Barta bounds for the 2pπ level of ClLi¹⁹⁺ at R = 0.5

An electron in ℝ³ has H = −½Δ − 17/r_A − 3/r_B in atomic units, with A and B fixed 0.5 apart. With ξ = (r_A+r_B)/0.5 and η = (r_B−r_A)/0.5, 2pπ is ρe^(iφ)f(ξ)g(η), in cylindrical ρ and φ, where f has no node and g has no node. We enclose its energy E without any integral.

Bounds are rounded outwards (lower ones down, upper ones up). Gaps come from the printed bounds.

The atomic ψ = ρe^(iφ)exp(−(17/2)r_A) has Hψ/ψ = −289/8 − 3/r_B, which has no floor. With both cusps, ρe^(iφ)exp(−(17/2)r_A − (3/2)r_B) has Hψ/ψ = −149/4 − (51/4)cos θ, where AB subtends θ at the electron, so −50 ≤ E ≤ −49/2.

For E = −8p², 2r_Ar_B(H−E) acts on fg as the sum of
X = −(ξ²−1)∂² − 4ξ∂ + p²(ξ²−1) − 10ξ and Y = −(1−η²)∂² + 4η∂ + p²(1−η²) − 7η.
X's lowest eigenvalue α and Y's lowest β grow with p and cancel at 2pπ, so α + β ≥ 0 at some p proves E ≥ −8p². By Barta's inequality they lie within the ranges of Xf/f and Yg/g for positive trial functions.

From below, take p = 2.305, t = (ξ−1)/(ξ+1) in [0,1), and f = (ξ+1)^(0.17) e^(−2.305ξ)h(t). Then Xf/f has the term (4.61×2.17 − 10)ξ ≥ 0.0037, and the rest is −1.1237 − 0.1989t − [t(1−t)²h″ + (2 − 10.88t − 0.34t²)h′]/h. Put h = exp(∫v dt) with v = 0.02. That makes the rest
−1.1637 + 0.0183t + 0.0076t² − 0.0004t³,
which runs from −1.1637 at t = 0 to −1.1382 at 1. Adding the ξ term's 0.0037, α ≥ −1.160.
Put g = exp(∫v dη) with v = 1.79 + 0.34η. Then Yg/g = 5.3130 − 7η − 5.3130η² − (1−η²)(3.5441 + 1.2172η + 0.1156η²) + 4η(1.79 + 0.34η)
= 1.7689 − 1.0572η − 0.5245η² + 1.2172η³ + 0.1156η⁴,
whose turning and end values are 1.2000 at η = −1, 2.0338 at −0.42, 1.2145 at 0.67 and 1.5200 at 1. So β ≥ 1.200, α + β ≥ 0.04, and E ≥ −8(2.305)² ≥ −42.51. Here and below, coefficients are shown rounded, but each step and value uses the exact ones.

From above, take p = 2.278, and f = (ξ+1)^(0.19) e^(−2.278ξ)h(t). Then Xf/f has the term (4.556×2.19 − 10)ξ ≤ −0.02236, and the rest is −1.2456 − 0.2261t − [t(1−t)²h″ + (2 − 10.732t − 0.38t²)h′]/h. Put h = exp(∫v dt) with v = 0.02. That makes the rest
−1.2856 − 0.0119t + 0.0084t² − 0.0004t³,
whose turning and end values are −1.2856 at t = 0, −1.2900 at 0.75 and −1.2895 at 1. Adding the ξ term's −0.02236, α ≤ −1.308.
Put g = exp(∫v dη) with v = 1.97 + 0.1η. Then Yg/g = 5.1893 − 7η − 5.1893η² − (1−η²)(3.9809 + 0.394η + 0.01η²) + 4η(1.97 + 0.1η)
= 1.2084 + 0.486η − 0.8184η² + 0.394η³ + 0.01η⁴,
whose turning and end values are −0.4800 at η = −1, 1.2977 at 0.44, 1.2767 at 0.90 and 1.2800 at 1. So β ≤ 1.298, α + β ≤ −0.01, and E ≤ −8(2.278)² ≤ −41.51.

At p = 2.305, α's floor −1.160 becomes −1.32 without the coefficient 0.02. At p = 2.305, β's floor 1.200 becomes −5.64 without the coefficient 1.79 and −0.16 without the coefficient 0.34. Without (ξ+1)^(0.17), Xf/f would fall like −0.78ξ and give no bound.

Tuning p and the polynomials in the two exponents, of the listed degrees in t and η, gives these bounds on E. It starts from a fit to the finite-difference results below. The slack is how far the floors lie under α and β at the true p.
degrees | lower | upper | gap/(−E) | slack under α, β | time
0, 0 | −122 | −17 | 252% | 0.2, 8 | 2 ms
0, 1 | −50.1 | −41.2 | 21% | 0.2, 1 | 20 ms
1, 2 | −42.26 | −41.62 | 1.5% | 8×10⁻⁵, 0.1 | 50 ms
1, 3 | −41.81 | −41.69 | 0.29% | 8×10⁻⁵, 0.02 | 50 ms
2, 4 | −41.723 | −41.708 | 0.036% | <10⁻⁶, 0.002 | 80 ms
3, 6 | −41.712552 | −41.712461 | 0.00022% | <10⁻⁶, 9×10⁻⁶ | 70 ms

Finite differences, uncertified, give E ≈ −41.7125 and α = −β ≈ −1.287. At degree 2, the best Yg/g touches its floor at −1.00 (weight 0.08) and 0.66 (weight 0.92), the weights being the Lagrange multipliers of the search for the highest floor. As a distribution these have ⟨η⟩ = 0.53 and ⟨η²⟩ = 0.48, against the true 0.58 and 0.42.